An electron and a repulsive charge in a spherical cavity: hypervirial bounds

In effective atomic units, H = −½∇² + 1/r acts in the 3D continuum region r < 5, with ψ = 0 at r = 5. Use moments of the density to locate E, the lowest level with ℓ = 0, and its force on the wall at r = R = 5, meaning −∂E/∂R at fixed potential. Levels are counted within that sector.

Bounds, including intermediate ones, are rounded outwards (lower ones down, upper ones up), and the e at which the search starts is rounded down. Gaps come from the printed numbers.

With r = 5x and e = 50E, u = r × (radial function) obeys −u″ + Qu = eu, where Q = 10/x. Let ∫u² dx = 1 and w = u′(1)². For g(0) = 0, the commutator with g∂ + ∂g gives ⟨Dg⟩ = g(1)w, where Dg = ½g‴ + 2(e − Q)g′ − Q′g. So
  g = x: w = 2e − 10⟨1/x⟩
  g = x²: w = 4e⟨x⟩ − 30
  g = x³: w = 6e⟨x²⟩ + 3 − 50⟨x⟩
  g = x⁴: w = 8e⟨x³⟩ + 12⟨x⟩ − 70⟨x²⟩
  g = x⁵: w = 10e⟨x⁴⟩ + 30⟨x²⟩ − 90⟨x³⟩
  g = x⁶: w = 12e⟨x⁵⟩ + 60⟨x³⟩ − 110⟨x⁴⟩
  g = x⁷: w = 14e⟨x⁶⟩ + 105⟨x⁴⟩ − 130⟨x⁵⟩
  g = x⁸: w = 16e⟨x⁷⟩ + 168⟨x⁵⟩ − 150⟨x⁶⟩
If Dg > 0 inside and g(1) ≤ 0, the two sides have opposite signs, so no level has that e. Dg is linear in e, so checking two energies excludes all between. The windows below are placed knowing the levels, from local-energy bounds.

Since 1/r ≥ 0.2, and the lowest level without it is at least 0.1973, E ≥ 0.3973. The search therefore starts at e = 19.

g = −x² − 17x⁴ + 32x⁵ − 14x⁶ has g(1) = 0 and
  x·Dg = e(−4x² − 136x⁴ + 320x⁵ − 168x⁶) + 30x − 204x² + 2150x³ − 3720x⁴ + 1540x⁵.
At e = 19 that is 30x − 280x² + 2150x³ − 6304x⁴ + 7620x⁵ − 3192x⁶, which stays above 13x on 0 < x < 1, coming closest near x = 0.59.
At e = 22 that is 30x − 292x² + 2150x³ − 6712x⁴ + 8580x⁵ − 3696x⁶, which stays above 2.1x on 0 < x < 1, coming closest near x = 0.55.
This excludes 19 ≤ e ≤ 22.

g = −3x² + 19x³ − 82x⁴ + 138x⁵ − 95x⁶ + 23x⁷ has g(1) = 0 and
  x·Dg = e(−12x² + 114x³ − 656x⁴ + 1380x⁵ − 1140x⁶ + 322x⁷) + 147x − 1934x² + 9880x³ − 18120x⁴ + 12865x⁵ − 2990x⁶.
At e = 22 that is 147x − 2198x² + 12388x³ − 32552x⁴ + 43225x⁵ − 28070x⁶ + 7084x⁷, which stays above 3x on 0 < x < 1, coming closest near x = 0.19.
At e = 24 that is 147x − 2222x² + 12616x³ − 33864x⁴ + 45985x⁵ − 30350x⁶ + 7728x⁷, which stays above 0.68x on 0 < x < 1, coming closest near x = 0.20.
This excludes 22 ≤ e ≤ 24.

g = −15x² + 111x³ − 765x⁴ + 2469x⁵ − 3657x⁶ + 2503x⁷ − 646x⁸ has g(1) = 0 and
  x·Dg = e(−60x² + 666x³ − 6120x⁴ + 24690x⁵ − 43884x⁶ + 35042x⁷ − 10336x⁸) + 783x − 14730x² + 127620x³ − 441630x⁴ + 665085x⁵ − 433918x⁶ + 96900x⁷.
At e = 36 that is 783x − 16890x² + 151596x³ − 661950x⁴ + 1553925x⁵ − 2013742x⁶ + 1358412x⁷ − 372096x⁸, which stays above 1.1x on 0 < x < 1, coming closest near x = 0.53.
At e = 49 that is 783x − 17670x² + 160254x³ − 741510x⁴ + 1874895x⁵ − 2584234x⁶ + 1813958x⁷ − 506464x⁸, which stays above 2.5x on 0 < x < 1, coming closest near x = 0.31.
This excludes 36 ≤ e ≤ 49.

Local-energy bounds show that the lowest level is the only one between e = 24 and 36, with the next Δ ≈ 37.1 higher. For each degree of g, linear programs extend chains of excluded windows inwards from those two values until the steps become small, each aimed part of the way to the known level and checked exactly. On what is left, any g with g(1) = 1 puts w between the extremes of Dg.
degree | new windows | e ≥ | e ≤ | gap/Δ | w ≥ | w ≤ | seconds
4 | 0 | 24 | 36 | 0.32 | 2 | 53 | 0.06
6 | 0 | 24 | 36 | 0.32 | 7 | 52 | 0.08
8 | 12 | 28.1 | 31.4 | 0.089 | 26 | 44 | 0.3
10 | 14 | 29.5 | 30.9 | 0.038 | 35.2 | 43.0 | 0.4
12 | 20 | 30.36 | 30.81 | 0.012 | 40.3 | 43.0 | 0.7
14 | 6 | 30.38 | 30.80 | 0.011 | 40.5 | 42.9 | 0.4
16 | 3 | 30.40 | 30.80 | 0.011 | 40.6 | 42.9 | 0.4
The best of these give 0.6080 ≤ E ≤ 0.6160, and the force w/(2R³) = w/250 lies between 0.1624 and 0.1716.

The eigenfunction has e ≈ 30.789, ⟨1/x⟩ ≈ 1.8733, ⟨x⟩ ≈ 0.59149 and ⟨x²⟩ ≈ 0.37578 (uncertified), so the first relation reads w ≈ 61.578 − 18.733 ≈ 42.8.